Resonant atoms and molecules on the two-sublattice honeycomb lattice at filling 1

Each site of the infinite two-sublattice honeycomb lattice (every bond joins an A to a B) holds any number of atoms a and molecules b, with n = n_a + 2n_b. An A site (1/2 of all) has 3 neighbours, and a B site has 3 neighbours.
H = −Σ_⟨ij⟩ K_ij + Σ u_i, with K_ij = a_i†a_j + ½b_i†b_j + h.c. and u = 6n(n − 1) − (3/2)(b†a² + h.c.), to which B sites add 3n.
Bound e, the lowest energy per site at mean density ⟨n⟩ = 1.

Bounds and percentage ranges are rounded outwards (lower ends down, upper ends up). Gaps and other percentages come from the printed numbers.

Anderson's bound writes H as a sum of overlapping cluster Hamiltonians h, each at least its lowest level. A chemical potential handles the density: replacing u by v = u − 2.3n shifts e by −2.3. Each h conserves N = Σ n, so small N can be diagonalized (levels at or near the minimum are rounded down, to certified floors). For the tail of large N, h is bounded by a sum of one-site floors, since ±K_ij ≤ n_i + n_j, and b†a² + h.c. ≤ 4n_b + ¼n_a(n_a − 1) gives u ≥ −(69/8)n + (45/8)n² before the shift on B.
A bond, from A to B, has h = −K₁₂ + (1/3)v₁ + (1/3)v₂. On |0, b⟩, |0, a²⟩, |b, 0⟩, |a, a⟩, |a², 0⟩ it is [67/15, −½√2, −1/2, 0, 0; −½√2, 67/15, 0, −√2, 0; −1/2, 0, 37/15, 0, −½√2; 0, −√2, 0, −8/15, −√2; 0, 0, −½√2, −√2, 37/15]. For N = 0…4 the lowest levels are 0, −1.385, −1.4139, 0.585, 4.228. For whole n the floor is 1.875n² − (557/120)n ≥ 5n − 12.05 on A and 1.875n² − (437/120)n ≥ 5n − 587/60 on B, so h ≥ 5N − 131/6, which is at least 3.1666 from N = 5 on. So e ≥ 2.3 + 3/2 × (−1.4139) ≥ 0.179.

For the star of bonds around an A site, let h be 0.7u − 3.52n at the centre, plus the mean of 0.4u − 1.38n − 1.65K over its 3 neighbours. For N = 0…6 the lowest levels are 0, −3.765, −4.317, −4.6002, −4.594, −3.886, −2.782, and none is below −1.313 from there to N = 9. For whole n the floor is 3.9375n² − 11.2075n ≥ 2n − 10.665 on the centre and 0.75n² − 1.76n ≥ 2n − 4.53 on each of 3 tips, so h ≥ 2N − 24.255, which is at least −4.255 from N = 10 on.
For the star of bonds around a B site, let h be 0.6u − 4.06n at the centre, plus the mean of 0.3u − 1.92n − 1.35K over its 3 neighbours. For N = 0…7 the lowest levels are 0, −2.574, −3.573, −4.356, −4.9071, −4.899, −4.612, −4.051, and none is below −3.002 from there to N = 11. For whole n the floor is 3.375n² − 8.785n ≥ 2n − 8.07 on the centre and 0.5625n² − 1.9525n ≥ 2n − 6.81 on each of 3 tips, so h ≥ 2N − 28.5, which is at least −4.5 from N = 12 on.
The stars add up to H with u replaced by u − 5.44n, so e ≥ 5.44 + 1/2 × (−4.6002) + 1/2 × (−4.9071) ≥ 0.686.

Trial states bound e from above. The best Gutzwiller product of one-site states that was found has probabilities P(0), P(1), … ≈ 0.060, 0.788, 0.149, 0.003, <0.001, … with |⟨a⟩| = 0.72 and |⟨b⟩| = 0.04 on A, and 0.167, 0.762, 0.070, 0.001, <0.001, … with |⟨a⟩| = 0.69 and |⟨b⟩| = 0.03 on B. From its unrounded amplitudes, on-site energy 2.6324 and hopping −1.4977 give e ≤ 1.135. Products of clusters of 2 sites, holding 1/3 of the bonds, give 1.078. Those of 4 sites, holding 1/2 of the bonds, give 1.045. A pair gas starts from n = 1 everywhere, each site in its lowest state, with energy 1.5. Exciting a bond to the normalized first-order correction to its two sites costs Δ = 9.605, with matrix element τ = 1.889. Let ψ be the square root of a distribution that excites disjoint bonds with weight y² each, y = 0.17. As ψ ≥ 0 and no off-diagonal element of H is positive, other hops can be dropped, and a bond that is excited with probability w adds at most w(Δ − 2τ/y). The monomer–dimer recursion gives w ≥ 0.02531. With 3/2 bonds per site that adds at most −0.479, so e ≤ 1.021.

In the table, a cluster's bonds first have equal weights within a class, each with its share of its ends. Then each u, n and bond gets its own weight. The chemical potential is optimized for every entry. Sectors up to the listed N are certified one by one, on symmetric states, which hold the lowest level by Perron–Frobenius. A double star is a bond and every bond that touches it. An asterisk means that the tail's floor is reached, so a higher N could do better. Gaps from the reweighted bounds to 1.021 are relative to T = 0.844, the size of the retained hopping energy in the pair gas.
clusters | sites | N ≤ | states in the largest sector | e ≥ (equal) | e ≥ (reweighted) | gap | seconds
bonds | 2 | 18 | 385 | 0.179 | 0.179 | 100% | 0.3
pairs of adjacent bonds | 3, 3 | 8 | 158 | 0.466 | 0.529 | 58% | 0.3
stars | 4, 4 | 13 | 1978 | 0.626 | 0.689 | 39% | 2
double stars | 6 | 15 | 139792 | 0.694 | 0.755* | 32% | 52
hexagons | 6 | 15 | 78940 | 0.674 | 0.674 | 41% | 8

For the double stars, leaving the weights of n, of u or of the bonds unoptimized gives 0.725, 0.713 or 0.722. With all weights free, also making equivalent sites agree on every P(n) up to n = 4 gives 0.758. Thus 0.758 ≤ e ≤ 1.021, and the Gutzwiller bound is too high by 13% to 45% of T.

With the hopping scaled by s, using reweighted stars:
s | e ≥ | Gutzwiller e ≤
1/4 | 1.460 | 1.500
1/2 | 1.322 | 1.500
3/4 | 1.066 | 1.434
5/4 | 0.217 | 0.710
3/2 | −0.321 | 0.212
2 | −1.521 | −0.914
As e is concave in s, the true hopping energy at s = 1 is at least (−1.521 − 1.021)/1 = −2.542 and at most (1.021 − 1.322)/0.5 = −0.602.